What does it cost to align the spins of Fe¹²⁺?

Fe¹²⁺ (silicon-like iron) has 14 electrons and a fixed nucleus, with H = Σᵢ(−½∇ᵢ² − 26/rᵢ) + W (continuum, nonrelativistic, atomic units), where W sums 1/rᵢⱼ over 91 pairs. Bound the lowest energy E(S) at total spin S = 0, 1, 2, 3, 4, 5, 6 and 7, and compare it with the ground state's, E₀.

Bounds, including those on the percentage cost of full polarization, are rounded outwards (lower ones down, upper ones up). Gaps and percentages come from the printed numbers.

The Hartree–Fock determinant [Ne] 3s² 3p² ³P gives E₀ ≤ −1201.4. A multiplet of spin S or more has a component with 7 + S electrons up and 7 − S down, which fill levels separately. Without W, shell n holds n² of each at −338/n²:

S | up, by shell | down, by shell | Σ 1/(2n²) | E(S) ≥
0 | 1 + 4 + 2 | 1 + 4 + 2 | 20/9 | −1502.3
1 | 1 + 4 + 3 | 1 + 4 + 1 | 20/9 | −1502.3
2 | 1 + 4 + 4 | 1 + 4 | 20/9 | −1502.3
3 | 1 + 4 + 5 | 1 + 3 | 155/72 | −1455.3
4 | 1 + 4 + 6 | 1 + 2 | 25/12 | −1408.4
5 | 1 + 4 + 7 | 1 + 1 | 145/72 | −1361.4
6 | 1 + 4 + 8 | 1 | 35/18 | −1314.5
7 | 1 + 4 + 9 | 0 | 3/2 | −1014.0

This already excludes S = 7 for the ground state. Smearing the 14 electrons to Gaussians of width s lowers their repulsion, and their difference from a screening charge (charges q shaped like exp(−r²/a²)) has a positive Coulomb energy. Dropping that square gives Onsager's inequality W ≥ Σᵢu(rᵢ) − D, with u(r) = maxₛ[Σq erf(r/√(a² + s²))/r − 1/(√(2π)s)] and D = ΣΣqq′/√(π(a² + a′²)). That leaves independent electrons, whose lowest levels we add up. In −½∇² − 26/r + u with no condition on the spin, (q, a) = (2, 0.062), (6.8, 0.2), (5.1, 0.58) gives D ≤ 292.67 and, per electron, the lower bounds 1s² −276.11, 2s² −44.98, 2p⁶ −41.38, 3s² −14.85, 3p² −13.67, so E₀ ≥ −947.50 − 292.67 ≥ −1240.2.

Refitting the screening for each S, and taking a determinant of that spin, brackets each excitation energy:

S | determinant | E(S) ≤ | E(S) ≥ | E(S) − E₀
0 | [Ne] 3s² 3p² | −1201.2 | −1240.2 | 0 to 39.0
1 | [Ne] 3s² 3p² | −1201.4 | −1240.2 | 0 to 38.8
2 | [Ne] 3s 3p³ | −1200.7 | −1239.0 | 0 to 39.5
3 | 1s² 2s² 2p⁵ 3s 3p³ 3d | −1172.9 | −1208.9 | 0 to 67.3
4 | 1s² 2s² 2p⁴ 3s 3p³ 3d² | −1144.1 | −1177.4 | 24.0 to 96.1
5 | 1s² 2s² 2p³ 3s 3p³ 3d³ | −1114.4 | −1144.8 | 56.6 to 125.8
6 | 1s² 2s 2p³ 3s 3p³ 3d⁴ | −1081.0 | −1108.3 | 93.1 to 159.2
7 | 1s 2s 2p³ 3s 3p³ 3d⁵ | −811.7 | −830.4 | 371.0 to 428.5

Here are the certificates for four of these rows. For S = 3, (q, a) = (2, 0.062), (6.1, 0.2), (5.8, 0.58) and D ≤ 276.36 (the unrounded sum of self-energies near 25.7, 74.2, 23.1 and cross terms near 65.7, 22.4, 65.1). For S = 4, (q, a) = (1.9, 0.062), (5.3, 0.2), (6.7, 0.57) and D ≤ 256.33 (the unrounded sum of self-energies near 23.2, 56.0, 31.4 and cross terms near 54.3, 25.1, 66.3). For S = 6, (q, a) = (1.9, 0.064), (3.7, 0.19), (8.3, 0.56) and D ≤ 230.06 (the unrounded sum of self-energies near 22.5, 28.7, 49.1 and cross terms near 39.6, 31.6, 58.6). For S = 7, (q, a) = (1.5, 0.09), (3.8, 0.23), (8.6, 0.56) and D ≤ 200.33 (the unrounded sum of self-energies near 9.97, 25.0, 52.7 and cross terms near 26.0, 25.7, 60.9). Lower bounds on the filled levels:

subshell | S = 3 | S = 4 | S = 6 | S = 7
1s | 1↑ 1↓ −278.46 | 1↑ 1↓ −281.94 | 1↑ 1↓ −286.40 | 1↑ −295.65
2s | 1↑ 1↓ −46.19 | 1↑ 1↓ −47.68 | 1↑ −49.97 | 1↑ −52.31
2p | 3↑ 2↓ −42.79 | 3↑ 1↓ −44.57 | 3↑ −47.22 | 3↑ −50.25
3s | 1↑ −15.14 | 1↑ −15.47 | 1↑ −16.03 | 1↑ −16.49
3p | 3↑ −13.99 | 3↑ −14.36 | 3↑ −14.98 | 3↑ −15.53
3d | 1↑ −12.10 | 2↑ −12.48 | 4↑ −13.19 | 5↑ −13.64

So E(3) ≥ −932.46 − 276.36 ≥ −1208.9, E(4) ≥ −921.03 − 256.33 ≥ −1177.4, E(6) ≥ −878.16 − 230.06 ≥ −1108.3 and E(7) ≥ −629.99 − 200.33 ≥ −830.4. As −1177.4 > −1201.4, every ground state of Fe¹²⁺ has S ≤ 3. S = 3 is not excluded: its determinant is 28.5 above the best one, but its gap is 36.0. Between neighbouring rows the bounds prove E(5) < E(6) and E(6) < E(7).

Each gap, split by evaluating the steps in the determinant, against its exchange energy X (uncertified):

S | gap | smearing loss | dropped square | the rest | X | gap/X
0 | 39.0 | 17.7 | 20.7 | 0.6 | 44.4 | 0.88
1 | 38.8 | 17.6 | 20.6 | 0.6 | 44.6 | 0.87
2 | 38.3 | 17.4 | 20.4 | 0.5 | 45.1 | 0.85
3 | 36.0 | 16.2 | 19.2 | 0.6 | 43.5 | 0.83
4 | 33.3 | 15.2 | 17.6 | 0.5 | 42.3 | 0.79
5 | 30.4 | 13.8 | 16.1 | 0.5 | 41.6 | 0.73
6 | 27.3 | 12.2 | 14.7 | 0.4 | 41.8 | 0.65
7 | 18.7 | 7.0 | 11.3 | 0.4 | 37.0 | 0.51

From S = 0 to 7 the antiparallel pairs, which no Fermi hole keeps apart, go from 49 to 0, and the smearing loss from 40% to 19% of X. Full polarization costs between 30.8% and 34.6% of the total binding energy.